How much frustration a ferromagnet on the stacked J₁–J₂ square lattice survives, J = (−1, J₂, −0.5)

Spins 1/2 sit on the infinite stacked J₁–J₂ square lattice (identical layers directly above each other). Its 3D cell has one site (A), and A(1,0,0) is A shifted by (1,0,0) cells. Each cell's five bonds form three symmetry classes:
class 1, J₁ = −1: A–A(1,0,0), A–A(0,1,0) (in a layer, making sheets)
class 2, J₂ > 0: A–A(1,1,0), A–A(1,−1,0) (in a layer, making sheets)
class 3, J₃ = −0.5: A–A(0,0,1) (between layers, making chains)
H = Σ J Sᵢ·Sⱼ counts each bond once, with ħ = 1. Bound J₂*, the largest J₂ at which the fully polarized state is a ground state.

Bounds are rounded outwards (lower ones down, upper ones up). Gaps and percentages come from the printed bounds.

Let p₁, p₂, p₃ average the singlet projector Π = 1/4 − S·S by class. A cell's energy exceeds the polarized state's by 2p₁ − 2J₂p₂ + 0.5 p₃. Three spins obey aΠ₁₂ + bΠ₂₃ ≥ Π₁₃/(1/a + 1/b) for a, b > 0, like conductances in series. The path A–A(1,0,0)–A(1,1,0) spans a class-2 bond. Sharing each ferromagnetic coupling among that path's symmetry copies gives 1/2 to each of its two class-1 bonds. So J₂* ≥ 1/(2 × 2) = 1/4.

To test magnons of long wavelength, tilt the spins by small angles proportional to u = 0 on A, growing by 1, 0 and 0 per cell along the axes. A bond's Π is then proportional to (Δu)², and by class Σ(Δu)² is 1, 2 × 1² = 2 and 0. So J₂* ≤ 1/2 = 0.5.

Each of these optimized states lies below the polarized one for J₂ over its entry, by interval arithmetic.
state | J₂* ≤
two magnons over 3000 nearby relative positions, with Bloch phases (0°, 0°, 0°) per cell | 0.486
two unentangled spins, repeated by (1,0,0) (0,2,0) (0,0,1), with p₂ = 0.50 | 0.501
one 12-site cluster, repeated by (2,0,−1) (1,2,1) (1,−2,1), with p₂ = 0.52 | 0.449
one 12-site cluster joined by three 4-site gates, repeated by (2,0,−1) (1,2,1) (1,−2,1), with p₂ = 0.54 | 0.438
A search for compact bound states of three or four magnons found none that beats one magnon.

Spread the coefficients of 2p₁ − 2J₂p₂ + 0.5 p₃ over a cluster to make an operator W, perhaps with added terms whose weights cancel over equivalent places. If W ≥ 0, then summing its symmetry copies shows that no state lies below the polarized one, so J₂* ≥ J₂. Here are six of 50 clusters tried with tuned weights, each the best trade-off of bound and simplicity in its size range, except V, picked as a weaker contrast:
I, a class-3 bond with five of its 18 neighbours: A, A(0,0,1), A(−1,0,0), A(0,1,0), A(0,−1,0), A(−1,1,0), A(−1,−1,0)
II, a square with five of its 24 neighbours: A, A(1,0,0), A(1,0,1), A(0,0,1), A(−1,0,0), A(0,1,0), A(0,−1,0), A(1,1,0), A(1,−1,0)
III, A with its ten neighbours: A, A(0,0,1), A(0,0,−1), A(1,0,0), A(−1,0,0), A(0,1,0), A(0,−1,0), A(1,1,0), A(1,−1,0), A(−1,1,0), A(−1,−1,0)
IV, a triangle with ten of its 18 neighbours: A, A(1,0,0), A(0,−1,0), A(1,−1,0), A(−1,1,0), A(−1,0,0), A(0,1,0), A(1,1,0), A(−1,−1,0), A(2,−1,0), A(1,−2,0), A(0,0,1), A(0,0,−1)
V, A with its ten neighbours and two further sites: A, A(0,0,1), A(0,0,−1), A(0,0,2), A(0,0,−2), A(1,0,0), A(−1,0,0), A(0,1,0), A(0,−1,0), A(1,1,0), A(1,−1,0), A(−1,1,0), A(−1,−1,0)
VI, a triangle with twelve of its 18 neighbours: A, A(1,0,0), A(0,−1,0), A(1,−1,0), A(−1,1,0), A(−1,0,0), A(0,1,0), A(1,1,0), A(−1,−1,0), A(2,0,0), A(0,−2,0), A(2,−1,0), A(1,−2,0), A(0,0,1), A(0,0,−1)
The table has the best J₂ at which a search by Newton's method certified each, to 0.001, with the number of free weights in brackets.
cluster | sites | equal weights | tuned weights | added pair terms | added four-site terms | gap relative to 0.438 | seconds
I | 7 | 0.291 | 0.316 (4) | 0.316 (6) | 0.333 (20) | 24% | 0.3
II | 9 | 0.220 | 0.336 (8) | 0.338 (16) | not run | 23% | 1
III | 11 | 0.334 | 0.359 (2) | 0.359 (3) | 0.361 (11) | 18% | 4
IV | 13 | 0.240 | 0.363 (13) | 0.364 (26) | not run | 17% | 22
V | 13 | 0.331 | 0.359 (3) | 0.365 (5) | not run | 17% | 6
VI | 15 | 0.297 | 0.369 (17) | 0.371 (38) | not run | 15% | 80

At J₂ = 0.36, number the sites of IV from 1 to 13 and share out these weights evenly:
Π, class 1, total 2: 0.58 over 1–2, 1–3; 0.47 over 1–6, 1–7; 0.33 over 2–4, 3–4; 0.19 over 2–8, 3–9; 0.1 over 4–10, 4–11; 0.15 over 5–6, 5–7; 0.18 over 6–9, 7–8
Π, class 2, total −0.72: −0.13 over 1–4; −0.09 over 1–5; −0.18 over 1–8, 1–9; −0.09 over 2–3; −0.12 over 2–7, 3–6; −0.05 over 2–10, 3–11; −0.05 over 6–7; −0.01 over 10–11
Π, class 3, total 0.5: 0.5 over 1–12, 1–13
Interval Cholesky factorization proves W ≥ 0.00041 outside the polarized multiplet, where it vanishes, so J₂* ≥ 0.36. The table's 0.363 comes from a separate certificate at that J₂, with the weights tuned to seven decimals.

The best lower bound is the table's entry for VI with added pair terms, whose certificate isn't printed. So 0.371 ≤ J₂* ≤ 0.438. Cluster VI closes 64% of the distance from 0.25 to 0.438. The softest single magnon found would put the threshold at 0.500, which the state of one 12-site cluster joined by three 4-site gates proves too high by at least 0.062.